Blume–Capel model on the bcc lattice, with J₁, J₂, J₃, J₄ and D

The infinite bcc lattice consists of the integer points (x, y, z) with all three coordinates even or all odd, with metric R² = x² + y² + z². Each site has a spin S = 0 or ±1, and H = Σ J SᵢSⱼ + Σ D Sᵢ², counting each pair once, with couplings labelled by symmetry class.

class | R² | example | pairs per site
1 | 3 | (0,0,0) to (1,1,1) | 4
2 | 4 | (0,0,0) to (2,0,0) | 3
3 | 8 | (0,0,0) to (2,2,0) | 6
4 | 11 | (0,0,0) to (3,1,1) | 12

Bound the ground-state energy per site, E₀, for (J₁, J₂, J₃, J₄, D) = (−20, −12, 3, 4, −12), (−10, 2, −3, 5, 37) and (5, 1, 2, −3, −6).

With spatial averages Q = ⟨S²⟩ and C = ⟨SᵢSⱼ⟩, the energy per site is E = 4J₁C₁ + 3J₂C₂ + 6J₃C₃ + 12J₄C₄ + DQ. An inequality that holds in every state of a small cluster can be averaged over all the cluster's symmetry images. That makes it a linear constraint on these moments in any configuration, periodic or not. Below, a, b, c, … are the values on a cluster's sites, in order, and brackets give the classes of their pairs. Each step adds a constraint that the last optimum violates, and minimizes E again. The steps were picked from a wider search, with the final certificate known.

For (−20, −12, 3, 4, −12), E = −12Q − 80C₁ − 36C₂ + 18C₃ + 48C₄. Term by term, E ≥ −194 at the moments (Q, C₁, C₂, C₃, C₄) = (1, 1, 1, −1, −1).
On the triangle a (0,0,0), b (2,2,0), c (1,1,1) [ac, bc in class 1; ab in 3], the integer N = 2c−a−b has ⟨N⟩ = 0 and ⟨N²⟩ = 6Q − 8C₁ + 2C₃, so N(N−1) ≥ 0 gives L₁ = 3Q − 4C₁ + C₃ ≥ 0. It was −2 at the last optimum; now linear programming gives E ≥ −158 at (1, 1, 1, 1, −1).
On the triangle a (−2,0,0), b (0,0,0), c (1,1,1) [bc in 1; ab in 2; ac in 4], (2b−a−c)(2b−a−c−1) ≥ 0 gives L₂ = 3Q − 2C₁ − 2C₂ + C₄ ≥ 0. It was −2; now E ≥ −136 at (1, 1/2, 1/2, −1, −1).
On the sites of L₂, −ab + ac − bc ≥ −1 in all 3³ states, so L₃ = 1 − C₁ − C₂ + C₄ ≥ 0. It was −1; now E ≥ −100 at (1, 1/2, −1/2, −1, −1).
On the sites of L₁, ab − ac − bc ≥ −1 in all 3³ states, so L₄ = 1 − 2C₁ + C₃ ≥ 0. It was −1; now E ≥ −86 at (1, 1, −1, 1, −1).
On (0,0,0), (0,2,0), (3,1,1) [ab in 2; ac, bc in 4], ab + ac + bc ≥ −1 in all 3³ states, so L₅ = 1 + C₂ + 2C₄ ≥ 0. It was −2; now E ≥ −78 at (1, 1, −1/3, 1, −1/3).
On (−2,0,0), (0,2,0), (1,1,1) [bc in 1; ab in 3; ac in 4], −ab + ac − bc ≥ −1 in all 3³ states, so L₆ = 1 − C₁ − C₃ + C₄ ≥ 0. It was −4/3; now E ≥ −76 at (1, 1/2, 0, 0, −1/2).
On a (1,1,−1), b (0,0,0), c (2,0,0), d (0,2,0), e (1,1,1), add these lines, whose means follow the arrows:
  −(ab + ac + ad + be + ce + de) → −6C₁
  ae + bc + bd → 3C₂
  cd → C₃
Over 3⁵ states the least sum is −2, so L₇ = 2 − 6C₁ + 3C₂ + C₃ ≥ 0. It was −1; now E ≥ −226/3 at (1, 1/3, 1/9, −1/3, −5/9).
On a (0,0,−2), b (0,−2,0), c (−2,0,0), d (0,0,0), e (1,1,1), add:
  −de → −C₁
  −(ad + bd + cd) → −3C₂
  ab + ac + bc → 3C₃
  ae + be + ce → 3C₄
Over 3⁵ states the least sum is −2, so L₈ = 2 − C₁ − 3C₂ + 3C₃ + 3C₄ ≥ 0. It was −4/3; now E ≥ −72 at (1, 1/2, 1/3, 0, −1/6).
The certificate is E + 72 = (81/2)L₃ + (13/2)L₄ + 4L₇ + (5/2)L₈ + 12(1 − Q), in which no term is negative. From above, a search of periodic cells suggests S = −1 where x − z ≡ 0, 2 mod 8; otherwise S = +1 (4-site cell). Per cell SᵢSⱼ sums to 8 over 16, 4 over 12, 0 over 24 and −8 over 48 pairs, which matches the optimum, so E₀ = −72.
Relative to the ordering energy (a uniformly random configuration’s energy minus this one’s), −8 + 72 = 64, the gap went 191%, 134%, 100%, 44%, 22%, 9.4%, 6.3%, 5.2%, 0, and dropping one constraint reopens it to 25% (L₃), 5.8% (L₄), 6.3% (L₇) or 5.2% (L₈). For general couplings the multipliers are (3J₄ − 3J₁ − 3J₂ − 9J₃)/2 on L₃, (3J₃ − 3J₁ − 5J₂ − 29J₄)/2 on L₄, J₂ + 4J₄ on L₇, (J₁ + J₂ + 3J₃ + 7J₄)/2 on L₈ and −D on (1 − Q). Varying D alone, the proof holds for D ≤ 0.

For (−10, 2, −3, 5, 37), E = 37Q − 40C₁ + 6C₂ − 18C₃ + 60C₄. With L₁ to L₈, E ≥ −858/23 at (0, 3/23, −7/23, 12/23, −8/23).
On (0,0,0), (1,1,1) [in class 1], (b−a)(b−a−1) ≥ 0 gives L₉ = Q − C₁ ≥ 0. It was −3/23; now E ≥ −36 at (0, 0, −1/5, 3/5, −2/5).
On the sites of L₆, (2b−a−c)(2b−a−c−1) ≥ 0 gives L₁₀ = 3Q − 2C₁ − 2C₃ + C₄ ≥ 0. It was −8/5; now E ≥ −1193/39 at (19/39, 5/13, 1/13, 1/13, −7/13).
On the tetrahedron a (0,0,0), b (2,0,0), c (1,−1,1), d (1,1,1) [ac, ad, bc, bd in 1; ab, cd in 2], N = c+d−a−b has ⟨N⟩ = 0 and ⟨N²⟩ = 4Q − 8C₁ + 4C₂, so N(N−1) ≥ 0 gives L₁₁ = Q − 2C₁ + C₂ ≥ 0. It was −8/39; now E ≥ −689/23 at (11/23, 7/23, 3/23, 3/23, −13/23).
On the sites of L₈, add:
  2e² + a² + b² + c² + d² → 6Q
  −3de → −3C₁
  −2(ad + bd + cd) → −6C₂
  2(ab + ac + bc) → 6C₃
  3(ae + be + ce) → 9C₄
Over 3⁵ states the least sum is 0, so L₁₂ = 2Q − C₁ − 2C₂ + 2C₃ + 3C₄ ≥ 0. It was −24/23; now E ≥ −1807/73 at (37/73, 17/73, −3/73, 21/73, −35/73).
On a (−1,1,−1), b (1,1,−1), c (0,0,0), d (2,0,0), e (0,2,0), f (2,2,0), g (−1,1,1), k (1,1,1), add:
  6(a² + d² + f² + g²) + b² + c² + e² + k² → 28Q
  2(bc + be + ck + ek) − 5(ac + ae + bd + bf + cg + dk + eg + fk) → −32C₁
  12(ag + df) + 2(bk + ce) − 5(ab + cd + ef + gk) → 8C₂
  −5(ak + bg + cf + de) → −20C₃
  12(ad + af + dg + fg) → 48C₄
Over 3⁸ states the least sum is 0, so L₁₃ = 7Q − 8C₁ + 2C₂ − 5C₃ + 12C₄ ≥ 0. It was −408/73; now E ≥ −1/6 at (0, −13/48, −13/24, −1/3, −11/48).
On (0,0,0), (2,2,0) [in class 3], a² + b² + 2ab ≥ 0 in all 3² states, so L₁₄ = Q + C₃ ≥ 0. It was −1/3; now E ≥ 0 at (0, 0, 0, 0, 0).
The certificate is E = L₁₁ + 2L₁₂ + (9/2)L₁₃ + (1/2)L₁₄. Take S = 0 everywhere. Per cell SᵢSⱼ sums to 0 over 4, 0 over 3, 0 over 6 and 0 over 12 pairs, which matches the optimum, so E₀ = 0.
Relative to the ordering energy, 74/3, the gap went 151%, 146%, 124%, 121%, 100.4%, 0.68%, 0, and dropping one constraint reopens it to 1.2% (L₁₁), 7.9% (L₁₂), 100.4% (L₁₃) or 0.68% (L₁₄).

For (5, 1, 2, −3, −6), E = −6Q + 20C₁ + 3C₂ + 12C₃ − 36C₄. With L₁ to L₁₄, E ≥ −77 at (1, −1, −1, −1, 1).
On (0,0,0), (3,1,1), (1,3,1) [bc in 3; ab, ac in 4], (b+c−2a)(b+c−2a−1) ≥ 0 gives L₁₅ = 3Q + C₃ − 4C₄ ≥ 0. It was −2; now E ≥ −59 at (1, −1, −1, −1, 1/2).
On a (0,0,0), b (2,0,0), c (0,2,0), d (2,2,0), e (1,1,1), f (1,1,3), add:
  2f² → 2Q
  ae + be + ce + de → 4C₁
  ab + ac + bd + cd − 2ef → 2C₂
  ad + bc → 2C₃
  −2(af + bf + cf + df) → −8C₄
Over 3⁶ states the least sum is −2, so L₁₆ = 1 + Q + 2C₁ + C₂ + C₃ − 4C₄ ≥ 0. It was −4; now E ≥ −163/5 at (1, −1, 1, −1/5, 1/5).
On a (0,0,0), b (2,0,0), c (0,2,0), d (1,1,1), e (3,1,1), f (1,3,1), g (0,0,2), k (1,1,3), add:
  3ad + bd + cd + dg → 6C₁
  ab + ac + ag − 2(de + df + dk) → −3C₂
  ef + ek + fk → 3C₃
  −(bf + bk + ce + ck + eg + fg) − 2(ae + af + ak) → −12C₄
Over 3⁸ states the least sum is −6, so L₁₇ = 2 + 2C₁ − C₂ + C₃ − 4C₄ ≥ 0. It was −2; now E ≥ −142/5 at (1, −1, 0, −4/5, −1/5).
On a (0,0,0), b (2,0,0), c (0,2,0), d (2,2,0), e (1,−1,1), f (−1,1,1), g (1,1,1), k (0,0,2), l (1,1,3), add:
  ag + bg + cg + dg + ek + fk + gk → 7C₁
  ab + ac + ak + bd + cd − gl → 4C₂
  ad + bc + bk + ck + ef + el + fl → 7C₃
  −(al + bl + cl + de + df) − 2dl → −7C₄
Over 3⁹ states the least sum is −5, so L₁₈ = 5 + 7C₁ + 4C₂ + 7C₃ − 7C₄ ≥ 0. It was −31/5; now E ≥ −174/7 at (1, −1, 0, 8/21, 2/21).
The certificate is E + 174/7 = (61/14)L₁₆ + (51/14)L₁₇ + (4/7)L₁₈ + (145/14)(1 − Q). Take S = −1 at (0,−2,0), (0,0,0), (2,0,0), (2,2,0), (−1,1,1), (−1,3,1), (1,3,1), (0,−2,2), (−2,0,2), (0,0,2), (2,2,2), (1,−1,3), (1,1,3), (3,1,3), (−1,3,3), (1,1,5); otherwise S = +1, with periods (4,4,0), (4,0,4), (0,4,4) (32-site cell). Per cell SᵢSⱼ sums to −40 over 128, 0 over 96, 0 over 192 and 120 over 384 pairs, and the moments are (1, −5/16, 0, 0, 5/16), so −174/7 ≤ E₀ ≤ −47/2. The gap, (61/14)·(1/8) + (51/14)·(1/8) + (4/7)·(5/8) = 19/14, comes from L₁₆ = 1/8, L₁₇ = 1/8 and L₁₈ = 5/8. The search did not close it.
Relative to the ordering energy, −4 + 47/2 = 39/2, the gap went 274%, 182%, 47%, 25%, 7.0%, and dropping one constraint widens it to 52% (L₁₆), 44% (L₁₇) or 25% (L₁₈). The simpler choice of S = −1 where 2x − y + 5z ≡ 0, 2, 6, 12 mod 16; otherwise S = +1 (8-site cell) has moments (1, −1/4, 0, −1/6, 1/4), so the certificate's nonzero terms are L₁₆ = 1/3, L₁₇ = 1/3 and L₁₈ = 1/3, and it lies (61/14)·(1/3) + (51/14)·(1/3) + (4/7)·(1/3) = 20/7 above the lower bound.

The searches whose results were kept took 0.7 s.